Entropy of the hard-core lattice gas on a two-dimensional net with coordination 3, 6 and 7

The infinite net has sites A, B and C in each cell (x,y). The bonds are A–A(0,1), A–B, A–B(0,−1), A–B(0,1), A–C(−1,−1), A–C(−1,1), B–B(0,1), B–C and their translates, where a bare letter means cell 0. Each site holds n = 0 or 1 particles. The Boltzmann weight has a factor (1 − nᵢnⱼ) for each bond. Z sums these weights on a box of N sites with free boundaries. Bound p = lim (ln Z)/N, the entropy per site.

Bounds are rounded outwards (lower ones down, upper ones up). Gaps and percentages come from the printed numbers.

Give the states 0, 1 independent probabilities (1, 0) on A and B; (1/2, 1/2) on C, which breaks no exclusion. No state has an entropy above p, so p ≥ 0.2310.

Order the sites by y, then x, then letter, and write the weight as a product of one factor W per site, which depends on that site and on a few earlier ones, its shield. Summing over the last site turns its W into a number R(shield), and so on backwards, so each site multiplies Z by between min R and max R. Moving a positive factor from some sites in one W to their translates in another leaves p unchanged, and can make R more even. Each site is numbered 0, and its shield 1, 2, … is the first k of its list, but always includes those before the semicolon, with which it interacts.
A: B(0,−1), A(0,−1), C(−1,−1); C(−1,0), A(1,−1), A(−1,0), B(−1,0), B(1,−1), C(0,−1), C(−2,0), A(2,−1), A(−2,0)
B: A, B(0,−1), A(0,−1); C(−1,0), A(1,−1), B(1,−1), C(0,−1), A(−1,0), B(−1,0), C(−2,0), A(2,−1), B(2,−1)
C: B, A(1,−1); B(1,−1), C(0,−1), A(2,−1), A, B(2,−1), C(1,−1), C(−1,0), A(3,−1), A(−1,0), B(−1,0)
States that break an exclusion within the shield cannot occur, and are left out.

With nothing moved, only the sites that interact with site 0 matter.
A: With the exclusion already obeyed on 1–2, W = (1 − n₀n₁)(1 − n₀n₂)(1 − n₀n₃), so R(000) = 2, and otherwise R = 1.
B: With the exclusion already obeyed on 1–2, 1–3 and 2–3, W = (1 − n₀n₁)(1 − n₀n₂)(1 − n₀n₃), so R(000) = 2, R(001) = R(010) = R(100) = 1.
C: W = (1 − n₀n₁)(1 − n₀n₂), so R(00) = 2, R(01) = R(10) = R(11) = 1.
Hence 1 × 1 × 1 ≤ e^(3p) ≤ 2 × 2 × 2, and 0.000 ≤ p ≤ 0.694.

At k = 2, move factors from 3 of A to 0 of C; 1 of B to 0 of A; 3 of B to 0 of A; 2 of B to 0 of B; 2 of C to 0 of A and 1 of C to 0 of B.
A: With the exclusion already obeyed on 1–2, W = (1 − n₀n₁)(1 − n₀n₂)(1 − n₀n₃) · (4/3)^(−n₀ + n₃) · (2/3)^(2n₀), so R(010) = R(100) = 1, and otherwise R = 4/3.
B: With the exclusion already obeyed on 1–2, 1–3 and 2–3, W = (1 − n₀n₁)(1 − n₀n₂)(1 − n₀n₃) · (3/2)^(−n₀ + n₁ + n₂ + n₃) · (3/4)^n₀, and R = 1 + 1/2 = 3/2 always.
C: W = (1 − n₀n₁)(1 − n₀n₂) · (3/4)^(n₀ − n₁ − n₂), so R(00) = 1 + 3/4 = 7/4, R(01) = R(10) = 4/3, R(11) = 16/9.
Hence 1 × 3/2 × 4/3 ≤ e^(3p) ≤ 4/3 × 3/2 × 16/9, and 0.231 ≤ p ≤ 0.423.

At k = 5, move factors from 1 of B to 0 of A; 3 of B to 0 of A; 2 of B to 0 of B; 2 of C to 0 of A; 1 of C to 0 of B and 1,2 of C to 0,5 of B.
A: With the exclusion already obeyed on 1–2 and 2–4, W = (1 − n₀n₁)(1 − n₀n₂)(1 − n₀n₃) · (3/5)^(2n₀) · (1/2)^n₀, so R(00000) = R(00001) = R(00010) = R(00011) = 1 + 9/50 = 59/50, and otherwise R = 1.
B: With the exclusion already obeyed on 1–2, 1–3, 2–3 and 3–4, W = (1 − n₀n₁)(1 − n₀n₂)(1 − n₀n₃) · (5/3)^(−n₀ + n₁ + n₂ + n₃) · (1/2)^(n₀ − n₀n₅), so R(00000) = R(00010) = 1 + 3/10 = 13/10, R(00001) = R(00011) = 1 + 3/5 = 8/5, and otherwise R = 5/3.
C: With the exclusion already obeyed on 2–3, W = (1 − n₀n₁)(1 − n₀n₂) · 2^(n₁ − n₁n₂ + n₂), and R = 2 always.
Hence 1 × 13/10 × 2 ≤ e^(3p) ≤ 59/50 × 5/3 × 2, and 0.318 ≤ p ≤ 0.457.

Next, arbitrary moved factors are optimized for each side separately, the lower one by a local search. The upper bound is then the Markov entropy decomposition, which replaces the entropy per site by that of a site given its shield. Gaps are relative to Δ ≈ 0.379, the midpoint of the best bounds.
k | shield states | p ≥ | p ≤ | gap/Δ | time
2 | 14 | 0.366 | 0.419 | 14% | 0.1 s
3 | 16 | 0.366 | 0.419 | 14% | 0.1 s
4 | 29 | 0.373 | 0.400 | 7.1% | 0.1 s
5 | 58 | 0.3731 | 0.3830 | 2.6% | 0.2 s
6 | 97 | 0.3731 | 0.3822 | 2.4% | 0.3 s
8 | 240 | 0.3774 | 0.3805 | 0.82% | 0.4 s
10 | 798 | 0.37845 | 0.37895 | 0.13% | 1 s
12 | 2,466 | 0.37871 | 0.37884 | 0.034% | 14 s

Adding A(1,−1) for A, A(1,−1) for B and A(2,−1) for C at k = 5 divides the gap by 2.7, while adding B(1,−1) for C at k = 3 doesn't change it to the digits shown. The Bethe approximation, 0.3848, lies 1.6% of Δ above the best upper bound. At k = 8, the upper bound is 0.694 with nothing moved, 0.4185 with one-site factors, 0.3817 with pairs and 0.3805 with triples, as with all factors.

The local distribution that attains the k = 12 upper bound has, uncertified, ⟨nᵢ⟩ = 0.208, against 0.167 in the product state. With an added weight w^(nᵢ) for each site, the bounds on p are these.
w | product state ≥ | k = 8 ≥ | k = 8 ≤
4/5 | 0.195 | 0.3333 | 0.3355
7/8 | 0.209 | 0.3506 | 0.3531
10/11 | 0.215 | 0.3582 | 0.3608
1 | 0.231 | 0.3774 | 0.3805
11/10 | 0.247 | 0.3973 | 0.4008
8/7 | 0.253 | 0.4055 | 0.4091
5/4 | 0.270 | 0.4250 | 0.4292